Weighted Anderson clusters for the spin-(1, 1, ½, ½) Heisenberg polyacene strip

Each cell n ∈ ℤ has spins aₙ, bₙ, cₙ and dₙ of lengths 1, 1, ½ and ½ (ħ = 1), and

H = Σₙ [aₙ·cₙ + bₙ·dₙ + cₙ·aₙ₊₁ + dₙ·bₙ₊₁ + 0.5 aₙ·bₙ].

Bound the ground-state energy per cell, e, by sharing each coupling among its copies in a finite cluster, equally and then optimally.

Gaps and percentage ranges come from the printed, rounded bounds, and the ranges are rounded outwards (lower ends down, upper ends up).

If the translates of K add up to H, then e is at least K's lowest level. All bounds are verified and rounded outwards. On the consecutive sites a₁, b₁, c₁, d₁, a₂, b₂ (written a₁…b₂), equal shares give

K = a₁·c₁ + b₁·d₁ + c₁·a₂ + d₁·b₂ + (1/4) (a₁·b₁ + a₂·b₂).

The lowest sectors of K begin at −3.7332 for total spin 0 (9 multiplets), −3.539 for 1 (21), −3.159 for 2 (21) and −2.616 for 3 (13). So e ≥ −3.734.

On a₁…c₂, equal shares give

K = (1/2) (a₁·c₁ + a₂·c₂) + b₁·d₁ + c₁·a₂ + d₁·b₂ + (1/4) (a₁·b₁ + a₂·b₂).

The lowest sectors of K begin at −3.7122 for total spin ½ (30 multiplets), −3.442 for 3/2 (42), −2.950 for 5/2 (34) and −2.144 for 7/2 (18). So e ≥ −3.713.

The lowest multiplet has ⟨a₁·c₁⟩ = −0.57 and ⟨a₂·c₂⟩ = −0.88; ⟨a₁·b₁⟩ = −1.56 and ⟨a₂·b₂⟩ = −1.08. To first order, moving part of a positive coupling to a copy with a higher mean raises the level. Optimizing and rounding gives

K = 0.7 a₁·c₁ + 0.3 a₂·c₂ + b₁·d₁ + c₁·a₂ + d₁·b₂ + 0.1 a₁·b₁ + 0.4 a₂·b₂.

The lowest sectors of K begin at −3.651 for total spin ½, −3.462 for 3/2, −3.102 for 5/2 and −2.334 for 7/2. So e ≥ −3.651.

Matrix-product states of bond dimension χ give e ≤ −2.961 (χ = 2), −3.386 (χ = 4), −3.419 (χ = 8), −3.441 (χ = 16) and −3.445 (χ = 32 to 48). For 10 of the 20 clusters tried, picked by their results, the table has the lower bound with equal shares, that level's total spin, and the bound with optimized shares. A gap is the distance to −3.445 as a fraction of |e| ≈ 3.445.

cluster | spins | states | equal shares | total spin | gap | optimized | gap | time
c₁…d₂ | 6 | 144 | −4.175 | 0 | 21% | −4.175 | 21% | 0.02 s
b₁…c₂ | 6 | 216 | −3.784 | 3/2 | 9.8% | −3.784 | 9.8% | 0.01 s
d₁…a₃ | 6 | 216 | −3.784 | 3/2 | 9.8% | −3.784 | 9.8% | 0.01 s
a₁…b₂ | 6 | 324 | −3.734 | 0 | 8.4% | −3.734 | 8.4% | 0.02 s
a₁…c₂ | 7 | 648 | −3.713 | ½ | 7.8% | −3.651 | 6.0% | 0.04 s
a₁…d₂ | 8 | 1296 | −3.829 | 0 | 11% | −3.625 | 5.2% | 0.08 s
c₁…c₃ | 9 | 2592 | −3.753 | ½ | 8.9% | −3.593 | 4.3% | 0.2 s
a₁…a₃ | 9 | 3888 | −3.672 | 1 | 6.6% | −3.562 | 3.4% | 0.2 s
a₁…b₃ | 10 | 11664 | −3.620 | 0 | 5.1% | −3.535 | 2.6% | 0.6 s
b₁…d₃ | 11 | 15552 | −3.671 | 1 | 6.6% | −3.532 | 2.5% | 0.9 s

So −3.532 ≤ e ≤ −3.445. The lower bound comes from the row b₁…d₃, whose shares are listed below. The cluster c₁…d₂, which cuts a₁·c₁, b₁·d₁ on the left and c₂·a₃, d₂·b₃ on the right, leaves an optimized gap of 0.730, which is 2.5 times the 0.289 of a₁…b₂, which cuts c₀·a₁, d₀·b₁ on the left and a₂·c₂, b₂·d₂ on the right. On c₁…c₃ optimizing gains 0.160. With the rest kept equal, reweighting aₙ·cₙ, cₙ·aₙ₊₁ and dₙ·bₙ₊₁ alone recovers 98% of the unrounded gain; aₙ·bₙ alone, 14% (separate gains need not add up).

On b₁…d₃, the rounded shares below, listed from left to right, prove e ≥ −3.532. At the optimum, some state of the lowest level gives all copies of a term one mean. The means are uncertified.

term | copies' means at equal shares | new shares | common mean at the optimum | trial state
aₙ·cₙ | −0.67, −0.94 | 0.85, 0.15 | −0.726 | −0.703
bₙ·dₙ | −0.65, −0.58, −0.91 | 0.37, 0.56, 0.07 | −0.717 | −0.703
cₙ·aₙ₊₁ | −0.93, −0.71 | 0.22, 0.78 | −0.734 | −0.703
dₙ·bₙ₊₁ | −0.78, −0.80 | 0.58, 0.42 | −0.717 | −0.703
aₙ·bₙ | −1.15, −1.02 | 0.34, 0.16 | −1.274 | −1.267

The classical energy is −2.5, so fluctuations deepen it by 37.8 to 41.3%. Linear spin-wave theory gives −3.3800, above [−3.532, −3.445].

With coupling J on aₙ·bₙ, the cluster a₁…c₂ has these rounded best shares. The upper bounds use χ ≤ 16.

J | equal-share bound | shares of aₙ·cₙ | aₙ·bₙ | e ≥ | e ≤
0.25 | −3.399 | 0.75, 0.25 | 0, 0.25 | −3.317 | −3.142
0.75 | −4.056 | 0.6, 0.4 | 0.1, 0.65 | −4.009 | −3.772
1 | −4.422 | 0.5, 0.5 | 0.25, 0.75 | −4.375 | −4.124
1.5 | −5.198 | 0.25, 0.75 | 0.25, 1.25 | −5.136 | −4.871